Weighted clusters for the mixed-field Ising antiferromagnet on a bond-depleted body-centred cubic lattice, J = (1, 1, 0.4), g = 6, h = 2

Spins 1/2 with Pauli matrices X, Y, Z sit on an infinite body-centred cubic lattice with 1/8 of its bonds removed. Its 3D cell has four sites (A1, A2, B1, B2), and B1(1,1,0) is B1 shifted by (1,1,0) cells. Each cell's 14 bonds form three symmetry classes:
class 1, J₁ = 1: A1–B1, A1–B1(1,1,0), A1–B2, A1–B2(−1,−1,0), A2–B1, A2–B1(1,1,0), A2–B2(0,0,1), A2–B2(−1,−1,1) (making sheets)
class 2, J₂ = 1: A1–A1(1,0,0), A1–A1(0,1,0), A2–A2(1,0,0), A2–A2(0,1,0) (making sheets)
class 3, J₃ = 0.4: B1–B1(0,1,0), B2–B2(1,0,0) (making chains)
H = Σ J ZᵢZⱼ − h Σ Xᵢ − g Σ Zᵢ counts each bond once, with g = 6 and h = 2. Bound the ground-state energy per site, e.

Bounds are rounded outwards (lower ones down, upper ones up). Gaps and percentages come from the printed numbers.

Let z₁, z₂, z₃ be the means of ⟨ZZ⟩ over each class, x(A), x(B) those of ⟨X⟩ over each letter's sites and m(A), m(B) those of ⟨Z⟩ over each letter's sites. Then e = 2z₁ + z₂ + 0.2 z₃ − x(A) − x(B) − 3m(A) − 3m(B). A site's X term anticommutes with its half of its bonds plus its Z term, of norm 10 at an A site and 8.4 at a B site. Their squares add, so e ≥ −(1/2)√(2² + 10²) − (1/2)√(2² + 8.4²) ≥ −9.4165.

Any state bounds e from above. These repeat a unit along the given cell vectors, perhaps with commuting or disjoint gates on top, so that interval arithmetic can evaluate them on the infinite lattice.
optimized unit | repeated by | e ≤
eight unentangled spins | (1,1,0) (1,−1,0) (0,0,1) | −4.4245
eight spins with 28 commuting gates exp(−iθSᶻSᶻ), one a bond, in local axes | (1,1,0) (1,−1,0) (0,0,1) | −4.4336
one 16-site cluster | (2,2,0) (1,1,−1) (1,−1,0) | −4.4292
one 16-site cluster joined by four 4-site gates | (2,0,0) (1,1,−1) (0,2,0) | −4.4319

For Anderson's cluster bound, spread one cell's total couplings, 8 for z₁, 4 for z₂, 0.8 for z₃, −4 for x(A), −4 for x(B), −12 for m(A) and −12 for m(B), over the matching terms in a cluster, to make an operator W. Averaged over its symmetry copies, ⟨W⟩ = 4e in the ground state, so e ≥ λ/4 for its lowest eigenvalue λ. The weights can be tuned, and other terms added with weights that cancel over equivalent places, since neither changes that average. These are five of 37 clusters tried with tuned weights, each the best trade-off of bound and simplicity in its size range, except IV, picked as a weaker contrast:
I, a square with two of its 18 neighbours: A1, B1, B1(0,1,0), A1(−1,0,0), A1(0,1,0), A1(−1,−1,0)
II, a square with four of its 18 neighbours: A1, B1, B1(0,1,0), A1(−1,0,0), A1(0,1,0), A1(−1,−1,0), A1(1,0,0), A1(−2,0,0)
III, a square with six of its 18 neighbours: A1, B1, B1(0,1,0), A1(−1,0,0), A1(0,1,0), A1(−1,−1,0), A1(0,−1,0), A1(−1,1,0), A2, A2(−1,0,0)
IV, a class-1 square with six of its 18 neighbours: A1, B1, A1(−1,−1,0), B2(−1,−1,0), A1(−1,0,0), A1(0,−1,0), B1(0,1,0), B1(0,−1,0), B2(0,−1,0), B2(−2,−1,0)
V, a square with eight of its 18 neighbours: A1, B1, B1(0,1,0), A1(−1,0,0), A1(0,1,0), A1(−1,−1,0), A1(0,−1,0), A1(−1,1,0), B2(−1,0,0), B2(−1,−1,0), A2, A2(−1,0,0)

The table has certified lower bounds on e, with the number of free weights in brackets. The gap is from a row's best bound to the best trial state's energy, relative to that energy's magnitude, 4.4336.
cluster | sites | bonds by class | equal weights | tuned weights | added pair terms | added three-site terms | gap | seconds
I | 6 | 4+3+1 | −4.5637 | −4.5078 (4) | −4.5074 (13) | −4.5074 (21) | 1.7% | 0.1
II | 8 | 4+5+1 | −5.0350 | −4.4782 (7) | −4.4760 (27) | −4.4755 (61) | 0.95% | 0.8
III | 10 | 6+8+1 | −4.7468 | −4.4616 (12) | −4.4585 (58) | not run | 0.56% | 3
IV | 10 | 8+4+4 | −4.7341 | −4.4955 (5) | −4.4933 (16) | −4.4931 (44) | 1.3% | 3
V | 12 | 10+8+1 | −4.9262 | −4.4587 (16) | −4.4549 (81) | not run | 0.48% | 34
On V, tuned weights close 95% of the gap from −4.9262 and added pair terms 0.77%. The 8 sites of II beat the 10 of IV by 0.0176.

Number the sites of II from 1 to 8. Each row's terms share its weight evenly.
for | terms | equal weight | mean in a ground state of that W | tuned weight
z₁ | 1–2, 3–4 | 4 | −0.341 | 4.7
z₁ | 2–6, 3–5 | 4 | 0.113 | 3.3
z₂ | 1–4 | 0.8 | −0.457 | 1.4
z₂ | 1–5, 4–6 | 1.6 | −0.623 | 1.4
z₂ | 1–7, 4–8 | 1.6 | −0.245 | 1.2
z₃ | 2–3 | 0.8 | 0.657 | 0.8
x(A) | 1, 4 | −4/3 | 0.646 | −3
x(A) | 5, 6 | −4/3 | 0.737 | −0.7
x(A) | 7, 8 | −4/3 | 0.324 | −0.3
x(B) | 2, 3 | −4 | 0.473 | −4
m(A) | 1, 4 | −4 | −0.221 | −7.5
m(A) | 5, 6 | −4 | 0.266 | −3.8
m(A) | 7, 8 | −4 | 0.940 | −0.7
m(B) | 2, 3 | −12 | 0.825 | −12
Equal weights let m(A) be −0.221 on site 1 but 0.940 on the equivalent site 7. Tuning gives these two terms the weights −3.8 and −0.35, and both means become 0.209 in a mixture of the tuned W's lowest states. With these rounded weights, interval Cholesky factorization proves W ≥ −17.9139, so e ≥ −4.4785. The table's −4.4782 comes from a separate certificate, with the weights tuned to seven decimals.

The best lower bound is the table's entry for V with added pair terms, whose certificate isn't printed. So −4.4549 ≤ e ≤ −4.4336, which is 0.0091 to 0.0304 below the unentangled state's −4.4245.
uncertified mean | optimum of cluster V | best trial state | difference × coefficient in e
z₁ | 0.0102 | −0.0299 | −0.0802
z₂ | −0.4939 | −0.5882 | −0.0943
z₃ | 0.5744 | 0.5639 | −0.0021
x(A) | 0.6398 | 0.5594 | 0.0804
x(B) | 0.5313 | 0.5298 | 0.0015
m(A) | 0.1935 | 0.1606 | 0.0987
m(B) | 0.7816 | 0.7759 | 0.0171
The last column adds up to 0.0211, which differs from cluster V's gap of 0.0213 owing to rounding.

Retuning cluster III, without added terms, at other values of g gives these bounds, beside some of its uncertified means:
g | e ≥ | m(A) | m(B)
0 | −3.5341 | 0.00 | 0.00
2 | −3.5773 | 0.02 | 0.08
4 | −3.7881 | 0.04 | 0.34
8 | −5.7100 | 0.57 | 0.91
10 | −7.3378 | 0.81 | 0.94
14 | −11.0658 | 0.95 | 0.98
Used as a trial state at another g, the original ground state has energy e + (−0.5 m(A) − 0.5 m(B))(g − 6), which can't be below that row's bound. Since e ≤ −4.4336, g = 8 gives 0.5 m(A) + 0.5 m(B) ≤ (−5.7100 + 4.4336)/(−2) ≤ 0.639 and g = 4 gives 0.5 m(A) + 0.5 m(B) ≥ (−3.7881 + 4.4336)/2 ≥ 0.322.